He⁺ in a trap and in an electric field of 0.4, m = 1: a short moment bootstrap, with its complete proof

An electron moves at distance r from a nucleus of charge 2 fixed at the origin. A harmonic trap of frequency 0.6 is centred on the origin. An electric field of 0.4 is parallel to z. E is the lowest level with angular momentum 1 about the z axis. In atomic units
  H = −∇²/2 + V, with V = −2/r + 2z/5 + 9r²/50.
A large variational calculation gives a computed E, which guides the searches but is not used in the proofs. The task is to bound E from both sides without a basis set, by a proof that can be checked by hand.

The configurations are |z| ≤ r. The lowest state is unique and has no nodes beyond those that its symmetry forces, so it is χ times a function of r and z, where χ = x + iy. As ∇²χ = 0, ∇²(χf) = χΔf, where Δf = ∇²f + 2∇χ·∇f/χ. Then
  |∇r|² = 1, |∇z|² = 1, ∇r·∇z = z/r, Δr = 4/r, Δz = 0.

Let ψ be the lowest state, ⟨X⟩ the mean of X with weight |ψ|², and g = ∇ ln(ψ/χ). For any function f, ⟨f(H − E)⟩ = 0, which after integrating by parts reads
  ⟨f|g|²/2 + f(V − E) − Δf/4⟩ = 0.
For any vector field Y, integrating by parts gives
  ⟨Y·g + div Y/2⟩ = 0,
where div includes the weight |χ|², so that div(h∇v) = ∇h·∇v + hΔv. Here Y and ∇f must stay bounded near the charges, have no jumps, and grow at most like a power, so that no boundary term is left. The bootstrap keeps a few of these identities, forgets that they come from a wave function, and allows any probability distribution of the configuration and of g that satisfies them. The bound is the lowest energy of any allowed distribution. An identity that this distribution already satisfies can't improve it alone. One that it violates may not either, if other distributions tie with it. To prove a bound, add the identities with multipliers, so that f and Y become sums, and κ multiplies the virial theorem, ⟨|g|²/2 − V′/2⟩ = 0, where V′ is the derivative of V with respect to a dilation, which multiplies each term by its degree in length. Completing the square in g gives
  ⟨f(V − E) − κV′/2 − Δf/4 + div Y/2 − |Y|²/(2(f + κ))⟩ ≤ 0, provided that f ≥ 0 and f + κ ≥ 0.
So if the function in these brackets is nowhere negative with E₀ in place of E, then (E − E₀)⟨f⟩ ≥ 0, and E ≥ E₀. “Proved” means that this was verified rigorously for all configurations by Bernstein subdivision. Proved bounds are rounded outwards. Limits are for ε → 0⁺, and a vanishing probability can still add to a mean that is large there. The distributions are rounded, so they meet even the kept identities only to within about 3% of their terms.

Each round scans a list of 18 simple identities for single additions, taking each f with its matching Y. It also looks for groups, by adding all the identities up to some degree and, if they gain, dropping the least useful in turn. It sets aside additions that gain too little, are numerically doubtful, or would bring more than 6 new identities or 11 in all. Of the rest it keeps the one with the largest estimate of ln(old gap/new gap)/(n + 1), even if another has a better bound. Here n is the number of identities added, and the gap is to the computed E. Any other additions shown are picked afterwards, and only if their bounds are worse and don't nearly tie. The tests on the distributions also come afterwards, and play no part in the choice.

Start with (1) and (2):
  (1) f = 1: ⟨|g|²⟩/2 − 2⟨1/r⟩ + 2⟨z⟩/5 + 9⟨r²⟩/50 − E = 0.
  (2) Y = ∇r: ⟨∇r·g⟩ + 2⟨1/r⟩ = 0.
With f = 1 and Y = 1.2∇r, E ≥ −0.65 is proved.
The allowed distribution with the lowest energy is about this one (computed), which no wave function has:
  probability 1 at r = 1.62, z = −1.62 (along −z), with g = −1.2∇r

Round 1. Some of the candidate identities, tested on this distribution with E = −0.65:
  (3) Y = ∇z: ⟨∇z·g⟩ = 0.
    Here the left side is 1.20.
  (4) Y = z∇z: ⟨z∇z·g⟩ + 1/2 = 0.
    Here the left side is −1.94 + 0.50 ≈ −1.44.
  (5) Y = r∇r: ⟨r∇r·g⟩ + 5/2 = 0.
    Here the left side is −1.94 + 2.50 ≈ 0.56.
  (6) The virial theorem, from ⟨[H, G]⟩ = 0 for the generator G of dilations: ⟨|g|²⟩/2 − ⟨1/r⟩ − ⟨z⟩/5 − 9⟨r²⟩/50 = 0.
    Here the left side is 0.720 − 0.617 + 0.324 − 0.472 ≈ −0.045.
Adding identities to those kept so far would give (computed):
  (3), (4) and (5): E ≥ −0.01
  (5): E ≥ −0.56
  (6): no gain (meaning under about 1% of what is left to gain)
Keep (3), (4) and (5). Leaving one of them out would give, for example (computed):
  (3) and (4) alone: E ≥ −0.15
  (3) and (5) alone: E ≥ −0.09
With none left out, the optimum is near f = 1 and Y = (1.03 + 0.34r)∇r + (0.376 − 0.0596z)∇z.
The search goes on, and adds identities in four more rounds. A short proof is then sought for each round in turn, from the last back, and this is the latest round that gives one. The best bound proved along the way, by Bernstein subdivision, is E ≥ 0.0624, with f = 1 + 0.0156r² − 0.0095rz and Y = (1.00007 + 0.2772r + 0.0884z + 0.085r² − 0.041rz)∇r + (0.3015 + 0.08r − 0.0215z)∇z.

For a short proof, settle for E₀ = −0.02. Try larger and larger scales for the multipliers, rounding them to whole numbers one at a time and optimizing the rest again. The shortest proof found has f = 32 and Y = (33 + 11r)∇r + (12 − 2z)∇z. Then
  Δf = 0
  div Y = 132/r + 53
  |Y|² = (33 + 11r)² + (12 − 2z)² + 2z(12 − 2z)(33 + 11r)/r
  U = f(V − E₀) − Δf/4 + div Y/2 = 2/r + 27.14 + 12.8z + 5.76r²
No term of f is negative, so it remains to show that 2fU ≥ |Y|². Multiply by D = 25r, which is positive:
  2DU = 100 + 1357r + 640rz + 288r³
  D|Y|² = 30825r + 19800z + 18150r² + 5400rz − 3300z² + 3025r³ − 1000rz²
  N = D(2fU − |Y|²) = 3200 + 12599r − 19800z − 18150r² + 15080rz + 3300z² + 6191r³ + 1000rz²
Put r = v + w and z = v − w, with v ≥ 0 and w ≥ 0. Then
  N = 3200 − 7201v + 32399w + 230v² − 42900vw − 29930w² + 7191v³ + 17573v²w + 17573vw² + 7191w³
    Its terms come closest to cancelling near v = 0.51, w = 1.5, so try simple squares, including some that are small there, and choose among them by linear programming:
    = (5 − 4v − 2w)²(60 + 1097w) + 10(1 − 2v)²(140 + 179v) + 686w(3 − 2w)² + 166(3 − 5v)²/5 + 6/5 + 5v + 20vw + 2w² + 31v³ + 21v²w + 21vw² + 59w³
In the final forms, every term is a product of squares and of factors that are nonnegative in the allowed ranges, so N ≥ 0 everywhere, and E ≥ −0.02.

For an upper bound, try ψ = χP exp(−S), with S = αr and P a polynomial. With the parameters optimized (computed), a constant polynomial gives 0.2066. Add up to three more terms, one at a time, for as long as each closes at least 5% of the gap to the computed E and leaves the working short.
For the first of them, eight candidates are tried. The best, and a few of those that do clearly worse, would give:
  z: 0.1202
  rz: 0.1467
  r²: 0.1593
  r³: 0.1781
  r²z: 0.1771
Keep z.
The other seven are tried for the next term, and are listed in the same way:
  z²: 0.1173
  rz: 0.1189
  r: 0.1025
Keep r.
The other six are tried for the next term, and are listed in the same way:
  z²: 0.1006
  r²z: 0.0868
  rz²: 0.1023
  r²: 0.0827
  rz: 0.0821
Keep rz.

Take S = 13r/6 and P = 8 − z + 32r − 14rz. By the variational principle E ≤ ⟨WP² + |∇P|²/2⟩/⟨P²⟩, where ⟨X⟩ is now the mean of X with weight |χ|² exp(−2S). Here
  W = V + ΔS/2 − |∇S|²/2 = 7/(3r) − 169/72 + 2z/5 + 9r²/50
  P² = 64 + 512r − 16z + 1024r² − 288rz + z² − 896r²z + 28rz² + 196r²z²
  |∇P|²/2 = 1025/2 − 32z/r + 14r + 14z²/r − 896z + 98r² + 294z²
Averaged over directions with weight |χ|², z → 0, z² → r²/5 and z³ → 0. The radial integral has the weight r⁴, with r from 0 to ∞. Every integrand is then a polynomial times an exponential, and ∫rⁿ exp(−kr) = n!/kⁿ⁺¹.
With the exact means, ⟨P²⟩ ≈ 2492 and ⟨WP² + |∇P|²/2⟩ ≈ 206.0, which proves E ≤ 0.0827.

Together, −0.02 ≤ E ≤ 0.0827, a window of 0.1027.